Glauber dynamics of a lattice gas on the rectangular lattice

Every site of the rectangular lattice (each site has 2 horizontal bonds and 2 vertical bonds) has a particle (●) or none (○). A configuration's weight has a factor 3/2 per horizontal bond with both ends occupied, 1/3 per vertical bond with both ends occupied and 2 per particle. At rate 1 each site is redrawn given the rest. Bound the generator's least nonzero decay rate Δ, for all large periodic systems whose sides are multiples of 6 cells.

All bounds and ranges are rounded outwards (lower limits down, upper ones up). The percentage width comes from the printed bounds.

Dobrushin's bound. A one-site difference between two coupled copies heals at rate 1. It spreads to a neighbour no faster than its influence, the total variation by which it changes that neighbour's law. So Δ ≥ 1 − Σ influence. Throughout, outside neighbours are treated as independent, even if shared or adjacent, which only adds cases. A site's law, as one neighbour (the partner) changes, with one row for each value of its odds:
other neighbours | odds ●:○ without the partner | P(●) if the partner is ●, ○ | influence
horizontal bond:
horizontal ●, vertical ●● | 1:3 | 1/3, 1/4 | 1/12
horizontal ●, vertical ●○ | 1:1 | 3/5, 1/2 | 1/10
horizontal ●, vertical ○○ | 3:1 | 9/11, 3/4 | 3/44
horizontal ○, vertical ●● | 2:9 | 1/4, 2/11 | 3/44
horizontal ○, vertical ●○ | 2:3 | 1/2, 2/5 | 1/10
horizontal ○, vertical ○○ | 2:1 | 3/4, 2/3 | 1/12
vertical bond:
horizontal ●●, vertical ● | 3:2 | 1/3, 3/5 | 4/15
horizontal ●●, vertical ○ | 9:2 | 3/5, 9/11 | 12/55
horizontal ●○, vertical ● | 1:1 | 1/4, 1/2 | 1/4
horizontal ●○, vertical ○ | 3:1 | 1/2, 3/4 | 1/4
horizontal ○○, vertical ● | 2:3 | 2/11, 2/5 | 12/55
horizontal ○○, vertical ○ | 2:1 | 2/5, 2/3 | 4/15
Here 1 − (2·0.1 + 2·4/15) gives Δ ≥ 4/15.

Pairs. Minus the generator is a sum H of projectors hₓ = 1 − (conditional average over site x), which commute unless adjacent, so H² ≥ H + Σ{h,h′} over bonds. Also {h,h′} ≥ −c(h + h′), with c the two sites' maximal correlation given the rest. The largest distinct values:
bond | their odds without each other | joint weights | c²
horizontal | 1:1, 1:1 | [[3,2], [2,2]] | 2²/(5·4·5·4) = 1/100
vertical | 3:2, 3:2 | [[3,6], [6,4]] | 24²/(9·10·9·10) = 16/225
So the largest c on each bond equals the largest influence, and this gains nothing on Dobrushin.

The coefficient of h may depend on the other sites, which h leaves alone. An exact check shows {h,h′} + ah + a′h′ ≥ 0 with these a, listed by the site's odds without its partner, for partner ●, ○:
vertical bond: 3:2 → 0.26, 0.28; 9:2 → 0.21, 0.28; 1:1 → 0.27, 0.25; 3:1 → 0.25, 0.27; 2:3 → 0.28, 0.21; 2:1 → 0.28, 0.26
horizontal bond: 1:3 → 0.09, 0.09; 3:1 → 0.08, 0.07; 2:9 → 0.07, 0.08; 2:3 → 0.1, 0.11; 2:1 → 0.09, 0.09; 1:1 → 0.11, 0.1
Over its bonds, a site's a add up, for example, to 2·0.26 + 2·0.09 = 0.7 amid horizontal ●●, vertical ●●; 0.28 + 0.21 + 2·0.11 = 0.71 amid horizontal ●●, vertical ●○; 2·0.27 + 0.09 + 0.07 = 0.7 amid horizontal ●○, vertical ●●; 0.25 + 0.25 + 0.1 + 0.1 = 0.7 amid horizontal ●○, vertical ●○; 2·0.27 + 0.07 + 0.09 = 0.7 amid horizontal ●○, vertical ○○; 2·0.28 + 2·0.08 = 0.72 amid horizontal ○○, vertical ●●; 0.21 + 0.28 + 2·0.11 = 0.71 amid horizontal ○○, vertical ●○; 2·0.26 + 2·0.09 = 0.7 amid horizontal ○○, vertical ○○. The largest possible sum is 0.72, so Δ ≥ 0.28.

Clusters. A semidefinite program shares the products in H² among the bonds and the connected sets of k sites, so that each set's Σb{h,h′} + Σah is ≥ 0 for every boundary. Then Δ ≥ 1 − Σa, summed over the sets that contain a site.
k | shapes | boundary cases | Δ ≥ (each a constant) | Δ ≥ (each a depends on the neighbours) | unknowns in the latter | seconds
2 | 2 | 42 | 0.266 | 0.317 | 24 | 0.02
3 | 3 | 312 | 0.290 | 0.325 | 113 | 0.5
4 | 9 | 2428 | 0.312 | 0.329 | 359 | 23
Without the positive products of non-neighbours, k = 4 gives 0.328.

Upper bound. Δ ≤ ⟨H²⟩/⟨H⟩ for any test function. Take Σεₓuₓ, with u = 1, 0 on ●, ○ and ε changing sign across vertical bonds only. With dₓ = hₓuₓ, the ratio is 1 + 2Σ_bonds Re(ε*ε′)⟨dd′⟩/Σ_sites |ε|²⟨d²⟩. Each average lies between its extremes over all boundary conditions of a surrounding patch:
patch | ⟨d²⟩ | ⟨dd′⟩ horizontal | ⟨dd′⟩ vertical | Δ ≤
8 sites (0.02 s) | 0.201 to 0.217 | −0.0193 to −0.0166 | 0.0487 to 0.0538 | 0.399
10 sites (0.02 s) | 0.204 to 0.215 | −0.0191 to −0.0169 | 0.0495 to 0.053 | 0.383
14 sites (0.05 s) | 0.208 to 0.213 | −0.0187 to −0.0177 | 0.0505 to 0.0522 | 0.360
20 sites (0.7 s) | 0.21 to 0.212 | −0.0185 to −0.018 | 0.0513 to 0.0519 | 0.347
Per cell, the last is 1 + (−2·0.018 − 2·0.0513)/(0.212). So 0.329 ≤ Δ ≤ 0.347, a width of 5.2% of the upper bound.